Contact forces on a line: energy bounds for ABCD with masses 1 : 1 : 2 : 1

Particles on a continuous line, at zero total momentum, have H = Σpᵢ²/2mᵢ − Σgᵢⱼ δ(xᵢ − xⱼ), with ħ = 1, masses m_A = 1, m_B = 1, m_C = 2 and m_D = 1, and couplings g_AB = 2, g_AC = 1, g_AD = 2, g_BC = −1, g_BD = 1 and g_CD = 2. Bound the bottom E of the spectrum of ABCD, and test its stability.

Bounds given as decimals are rounded outwards (lower ones down, upper ones up), and decimal values of ε down. Percentages come from the printed numbers.

Pairs. If the kinetic energy is shared out as Σaᵢⱼpᵢⱼ², with pᵢⱼ conjugate to xᵢ − xⱼ, each attractive pair contributes at least −g²/4a. With μ the reduced mass, the naive a = 1/(6μ) drops the pairs' overall motion, and Hall and Post's a = (mᵢ + mⱼ)/(2μΣm) does not. Their optimized version also mixes spectators' momenta into each pᵢⱼ (particles are numbered alphabetically). Percentages are gaps to the best upper bound, relative to its size.
The attractive pairs AB, AC, AD, BD and CD get a = (1/3, 1/4, 1/3, 1/3, 1/4) and E ≥ −3 − 1 − 3 − 3/4 − 4 = −47/4 (147%), or a = (2/5, 9/20, 2/5, 2/5, 9/20) and E ≥ −5/2 − 5/9 − 5/2 − 5/8 − 20/9 = −605/72 (77%). With p₁₂ = (p₁ − p₂)/2 + (14/87)p₃ + (9/58)p₄, p₁₃ = (p₁ − p₃)/2 + (5/69)p₂ − (2/23)p₄, p₁₄ = (p₁ − p₄)/2 + (3/46)p₂ − (2/23)p₃, p₂₄ = (p₂ − p₄)/2 − (3/32)p₁ − (5/24)p₃ and p₃₄ = (p₃ − p₄)/2 − (1/114)p₂, the shares can be a = (0.69989, 0.31477, 0.60821, 0.36161, 0.56172), rounded down, and E ≥ −6.339 (33%).

Orderings. Cut space into the orderings of the particles, and split each contact's g into shares y and y′ for the two orderings that meet there. In one ordering, give the particles numbers u that step up by y from left to right. Completing the squares |∂ᵢΨ + 2mᵢuᵢΨ|², with Σmu shifted to 0, absorbs those shares and leaves the energy ε = −2[Σmu² − (Σmu)²/Σm], so E ≥ min ε. One choice is y = g/2. Another is Barta's, 2mᵢuᵢ = −∂ᵢ ln ψ for ψ = exp(−Σκᵢⱼ|xᵢ − xⱼ|) with κ = μg, and then ε is ψ's local energy. Mirror images are counted together.
Here κ = 1 (AB), 2/3 (AC), 1 (AD), −2/3 (BC), 1/2 (BD) and 4/3 (CD).
ordering | ε for y = g/2 | 2mu from ψ | its ε
ABCD | −13/5 | −8/3, 7/6, −4/3, 17/6 | −313/36
ABDC | −9 | −8/3, 7/6, 1/6, 4/3 | −169/36
ACBD | −3/5 | −8/3, 0, −1/6, 17/6 | −91/12
ACDB | −27/5 | −8/3, 0, 11/6, 5/6 | −67/12
ADBC | −12/5 | −8/3, −5/6, 13/6, 4/3 | −241/36
ADCB | −28/5 | −8/3, −5/6, 8/3, 5/6 | −217/36
BACD | −33/5 | −5/6, −2/3, −4/3, 17/6 | −181/36
BADC | −68/5 | −5/6, −2/3, 1/6, 4/3 | −37/36
BCAD | −3 | −5/6, −8/3, 2/3, 17/6 | −229/36
BDAC | −33/5 | −5/6, −11/6, 4/3, 4/3 | −121/36
CABD | −33/5 | −4/3, −4/3, −1/6, 17/6 | −193/36
CBAD | −23/5 | −4/3, −13/6, 2/3, 17/6 | −253/36
Halving is limited by BADC, where u = (0, 1, 2, 3) and E ≥ −2[23 − 9²/5] = −68/5 (186%). Barta's choice is limited by ABCD, and gives E ≥ −313/36 (83%).

Best shares. Maximizing min ε, with y + y′ ≥ g at each contact, is a convex problem, whose solution is rounded here. The last column compares its multipliers with the orderings' probabilities in the best one-term trial state, each rounded so that they add up to 1.
ordering | y | ε | probability
ABCD | 1.47, −0.76, 1.33 | −4.940 | 0.095 / 0.065
ABDC | 1.42, −0.17, 0.67 | −4.952 | 0.082 / 0.084
ACBD | 1.16, −0.24, 1.29 | −4.963 | 0.051 / 0.045
ACDB | 0.94, 1.07, −0.29 | −4.943 | 0.095 / 0.091
ADBC | 0.97, 1.17, −0.73 | −4.928 | 0.068 / 0.052
ADCB | 0.9, 0.93, −0.27 | −4.902 | 0.091 / 0.080
BACD | 0.53, 0.23, 1.37 | −4.958 | 0.113 / 0.124
BADC | 0.58, 0.6, 0.63 | −4.985 | 0.099 / 0.162
BCAD | −0.25, 0.77, 1.1 | −4.964 | 0.087 / 0.077
BDAC | −0.01, 1.4, 0.06 | −4.948 | 0.090 / 0.113
CABD | −0.16, 0.87, 1.01 | −4.916 | 0.061 / 0.057
CBAD | −0.75, 1.13, 1.03 | −4.958 | 0.068 / 0.050
So E ≥ −4.985, and with six decimals in y, E ≥ −4.947 (4.1%, 0.1 s).

Upper bounds. The state exp(−Σ c × gap between neighbours) is continuous if each rate c depends only on the two groups that the gap separates, and an ordering then has weight Π1/c, as does its mirror image.
Barta's ψ has c = 8/3 (A|BCD), 5/6 (B|ACD), 4/3 (C|ABD), 17/6 (D|ABC), 3/2 (AB|CD), 8/3 (AC|BD) and 7/2 (AD|BC), and the weighted mean of its ε gives E ≤ −4.183. Rates (2.5, 1.3, 2, 2.6, 2.1, 3, 3.4) give −4.650, and a sum of six such terms gives −4.754 (6.1 s).

Result. The same method bounds the fragments, whose energies are the break-up thresholds. For the whole cluster, −4.947 ≤ E ≤ −4.754. The thresholds obey E(ACD) ≥ −3.458, E(ABD) ≥ −2.873, E(CD) + E(AB) ≥ −2.334 and E(BCD) ≥ −1.470, and the rest are no lower than the last, so ABCD is stable by at least 1.2.